The Neumann gap of a polyomino of 25 squares

· · · A · · ·
· · · B C · ·
D E F G H · ·
· I J · K · ·
L M N O P Q R
S · T U V W X
· · · · Y · ·

With ∂ψ/∂n = 0 on the boundary of these 25 unit squares, the continuum −∇² has λ₁ = 0. Bound λ₂. Where is its eigenfunction steepest?

Bounds are rounded outwards (lower ones down, upper ones up). Widths come from the printed bounds.

Let m be the mean of ψ on a square. Over adjacent pairs, Σ(m − m′)² ≤ ∫|∇ψ|², and the variance within the squares is at most ∫|∇ψ|²/π². Adding the variances between and within them gives 1/λ₂ ≤ 1/a + 1/π², where a is the gap of the squares' graph Laplacian.

Dropping BG, EI, FJ, IM, TU, UV, VW and WX leaves a tree. Join every pair of squares by its path. By Cauchy–Schwarz, 25/a is at most the largest total length of the paths through one link.

link | smaller side | sizes | each side's summed distances to it | total length
KP | ABCDEFGHK | 9, 16 | 24, 38 | 9×16 + 16×24 + 9×38 = 870
HK | ABCDEFGH | 8, 17 | 16, 54 | 8×17 + 17×16 + 8×54 = 840
OP | IJLMNOSTU | 9, 16 | 18, 44 | 9×16 + 16×18 + 9×44 = 828
NO | IJLMNST | 7, 18 | 10, 61 | 7×18 + 18×10 + 7×61 = 733
GH | DEFG | 4, 21 | 6, 77 | 4×21 + 21×6 + 4×77 = 518
FG | DEF | 3, 22 | 3, 98 | 3×22 + 22×3 + 3×98 = 426
PQ | QRWX | 4, 21 | 4, 63 | 4×21 + 21×4 + 4×63 = 420
MN | LMS | 3, 22 | 3, 83 | 3×22 + 22×3 + 3×83 = 381
CH | ABC | 3, 22 | 3, 81 | 3×22 + 22×3 + 3×81 = 375
EF | DE | 2, 23 | 1, 120 | 2×23 + 23×1 + 2×120 = 309
LM | LS | 2, 23 | 1, 105 | 2×23 + 23×1 + 2×105 = 279
BC | AB | 2, 23 | 1, 103 | 2×23 + 23×1 + 2×103 = 275
JN | IJ | 2, 23 | 1, 86 | 2×23 + 23×1 + 2×86 = 241
QR | RX | 2, 23 | 1, 85 | 2×23 + 23×1 + 2×85 = 239
PV | VY | 2, 23 | 1, 68 | 2×23 + 23×1 + 2×68 = 205
DE | D | 1, 24 | 0, 143 | 24 + 143 = 167
LS | S | 1, 24 | 0, 128 | 24 + 128 = 152
AB | A | 1, 24 | 0, 126 | 24 + 126 = 150
IJ | I | 1, 24 | 0, 109 | 24 + 109 = 133
RX | X | 1, 24 | 0, 108 | 24 + 108 = 132
VY | Y | 1, 24 | 0, 91 | 24 + 91 = 115
NT | T | 1, 24 | 0, 88 | 24 + 88 = 112
QW | W | 1, 24 | 0, 87 | 24 + 87 = 111
OU | U | 1, 24 | 0, 77 | 24 + 77 = 101

So a ≥ 5/174 and λ₂ ≥ 0.0286. The full Laplacian has the diagonal (1, 3, 2, 1, 3, 3, 3, 3, 3, 3, 2, 2, 3, 4, 3, 4, 3, 2, 1, 2, 3, 4, 3, 2, 1). With 0.15 taken off it, the pivots are 0.850, 1.67, 1.25, 0.850, 1.67, 2.25, 1.52, 0.619, 1.94, 0.785, −1.18, 1.85, 2.30, 3.83, 2.59, 3.56, 2.57, 1.46, 0.149, 1.50, 1.68, 2.88, 1.87, 0.243, 0.011. Only K's is negative, so a > 0.15 and λ₂ ≥ 0.147. From above, try a bilinear ψ with these corner values:

  ·   ·   · −10 −10   ·   ·   ·
  ·   ·   · −10  −9  −8   ·   ·
−14 −13 −11  −9  −7  −6   ·   ·
−14 −12 −10  −8  −2   0   ·   ·
−14 −11  −8  −2   6  10  20  22
−14 −13  −4   2   8  15  20  22
−15 −15   1   4  12  16  20  22
  ·   ·   ·   ·  16  15   ·   ·

Summed from A to Y, ∫|∇ψ|² = (4 + 28 + 30 + 16 + 30 + 30 + 166 + 196 + 52 + 208 + 544 + 34 + 258 + 312 + 352 + 264 + 400 + 24 + 16 + 204 + 352 + 228 + 124 + 24 + 52)/6 = 658, ∫ψ² = (3424 + 2770 + 2040 + 6328 + 4776 + 3264 + 1600 + 604 + 3808 + 1864 + 712 + 6100 + 3036 + 480 + 616 + 3552 + 9700 + 15888 + 7318 + 120 + 1696 + 5964 + 11404 + 15888 + 7852)/36 = 10067/3 and ∫ψ = 1/2. Without its mean, ψ gives λ₂ ≤ 0.197. On triangles of diameter h, Crouzeix–Raviart elements with Liu's correction, and conforming linear ones, give these lower and upper bounds:

h | edges | lower | upper | width/upper | time
1 | 168 | 0.159 | 0.198 | 20% | 10 ms
1/2 | 636 | 0.169 | 0.185 | 8.6% | 30 ms
1/4 | 2472 | 0.1740 | 0.1799 | 3.3% | 60 ms
1/8 | 9744 | 0.1757 | 0.1781 | 1.3% | 0.4 s (also bounding λ₃ to λ₆)

As the last mesh also gives λ₃ ≥ 0.233, the level is simple. An accurate trial state spends these percentages of its kinetic energy in each square, uncertified:

 ·  ·  · <1  ·  ·  ·
 ·  ·  ·  1  1  ·  ·
<1  1  1  3  6  ·  ·
 ·  2  5  · 13  ·  ·
 1  6 11  9  9  7  1
<1  ·  4  8  6  3  1
 ·  ·  ·  ·  1  ·  ·

K, N and P take 33% of it, on 12% of the area.